The dipole moment μ_z of succinic anhydride from density matrices under an energy cap

Succinic anhydride, C₄H₄O₃, has the SMILES O=C1CCC(=O)O1, whose order numbers its heavy atoms. The conformer taken has these (x, y, z) in Å and their images under (x, y) → (−x, −y): O1 (0, 2.24, −1.30), C2 (−0.03, 1.15, −0.81), C3 (−0.11, 0.76, 0.66), O7 (0, 0, −1.59), H on C3 (0.62, 1.33, 1.23), H on C3 (−1.11, 1.04, 1.02). Ĥ is the Coulomb Hamiltonian of 8 electrons (44 more are frozen) in 8 orbitals: 13a² 11b² 14a² 12b² of Hartree–Fock (RHF) in cc-pVDZ, and the lowest 4 of the 13 virtual combinations closest to the STO-3G space. Its rounded integrals define a finite-basis problem, not the continuum one. Energies are in mEh, with totals counted from E(RHF) = −378.445 Eh. The Fock levels are 13a −521 (26% on H), 11b −485 (33% on O7), 14a −483, 12b −455, 15a 205, 13b 248, 16a 473 and 14b 483. Percentages are uncertified weights of orbitals on atoms (all H together) and, below, of vectors in excitations i → a of the RHF determinant (only the largest are listed).

ψ is the lowest of 900 ¹A states (in C₂), and A is the dipole moment μ_z, Σqz over all charges q, about the centre of nuclear charge (in D). Operators are projected on these states. Enclose ⟨A⟩ in ψ by semidefinite programs over the 580 elements of the one- and two-electron density matrices, given the electron number N, the spin S and an upper bound U on the energy. Bounds are rounded outwards. Widths are taken from the printed bounds; other table entries, intermediate steps and diagnostics use unrounded values.

The one-electron matrix of A has the rounded eigenvalues −2.88, −2.72, 0.13, 1.07, 2.07, 2.13, 2.36, 3.51, and the frozen electrons add −3.91. Filling the unrounded ones from either end with 4 pairs gives A₋ = −12.8 ≤ A ≤ A₊ = 16.3. Shell by shell, RHF gives −3.906 (frozen electrons) − 2×1.984 (13a) + 2×3.461 (11b) + 2×1.088 (14a) + 2×1.908 (12b) ≈ 5.04. Every state has ⟨O†O⟩ ≥ 0 for O ~ aa (D), a†a† (Q) and a†a (G), and ⟨O†O + OO†⟩ ≥ 0 for aaa (T1) and a†aa (T2). For O ~ a†a that keep its spin and spatial symmetry, the eigenstate ψ also obeys 12 Brillouin equations ⟨[Ĥ, O]⟩ = 0 (B) and, being the lowest, stability, ⟨[O†, [Ĥ, O]]⟩ ≥ 0 (St). So ⟨A⟩ lies between the extremes of A over all density matrices that pass these tests and have ⟨Ĥ⟩ ≤ U; no gap is needed. With U = −24.94, from full CI, verified dual solutions give these intervals, whose widths are in units of 0.0251, the distance from RHF's 5.0406 to the uncertified true 5.0155:
conditions | largest block | seconds | energy ≥ | ⟨A⟩ | width
D and occupations ≤ 2 | 20 | 0.55 | −3428 | [−8.7, 16.3] | 1000
DQ | 20 | 0.72 | −72 | [2.0, 6.9] | 200
DQG | 32 | 1.8 | −26.6 | [4.68, 5.38] | 28
DQG + B | 32 | 1.7 | −26.6 | [4.94, 5.10] | 6.4
DQG + T1 + T2 | 256 | 85 | −24.985 | [4.96, 5.08] | 4.8
DQG + T1 + T2 + B | 256 | 85 | −24.985 | [5.004, 5.026] | 0.88

B removes 77% of the DQG width. It cannot raise the energy bound, since the relaxed set is closed under orbital rotations. T1 and T2 take the distance from that bound to U from 1.66 to 0.045, for which a square-root law predicts a width of 0.7×√(0.045/1.66) ≈ 0.12; it is 0.12. Keeping occupations between 0 and 2, DQG + B gives [4.91, 5.12] without D, [4.90, 5.11] without Q and [2.0, 5.8] without G.

On states of this N and S, with the squares O†O sorted by O's spin, the DQG certificates read, with rounded multipliers, A − 4.68 ⪰ 0.102(U − Ĥ) + squares, whose mean in ψ includes 67% from singlet G, 16% from triplet G and 6.9% from singlet Q; and 5.38 − A ⪰ 0.107(U − Ĥ) + squares, whose mean in ψ includes 64% from singlet G, 17% from triplet G and 8.6% from singlet D. DQG's extreme one-electron density matrices (uncertified) differ most in:
element | of A | at the minimum | in ψ | at the maximum
13a–15a | 1.7 | −0.068 | −0.014 | 0.044
14a–16a | 1.1 | −0.017 | 0.014 | 0.047
12b–14b | 1.04 | −0.023 | 0.009 | 0.036
11b–13b | 0.35 | −0.023 | −0.007 | 0.006
The minimum has |⟨[Ĥ, O]⟩| = 61 for the rotation of 13a into 15a, and a violated doublet T2 condition, led by a†(15a) a(13b) a(11b). The maximum has |⟨[Ĥ, O]⟩| = 65 for the rotation of 13a into 15a, and a violated doublet T2 condition, led by a†(13b) a(15a) a(11b).

Looser caps give these intervals, beside the extremes over genuine states under the same cap:
cap U | all ¹A states (uncertified) | DQG | DQG + B | DQG + B + St
none | – | [−12.8, 16.3] | [−8.9, 12.5] | [−3.5, 10.6]
0 (RHF) | [3.7, 6.4] | [3.6, 6.5] | [4.63, 5.36] | [4.63, 5.36]
−24.5 (CISD) | [4.84, 5.19] | [4.64, 5.42] | [4.93, 5.11] | [4.93, 5.11]
−24.94 (full CI) | [4.997, 5.034] | [4.68, 5.38] | [4.94, 5.10] | [4.94, 5.10]

Under the RHF and CISD caps, DQG + B gives a narrower interval than perfect knowledge of which density matrices belong to states would. With no cap, B and St leave 48% of DQG's interval, and B alone 74%. The RHF value, 5.0406, is first excluded by DQG + T1 + T2 + B, and that proves that correlation in this space lowers ⟨A⟩ by 0.014 to 0.037 D. ⟨A⟩ is positive, as DQ is the first to prove.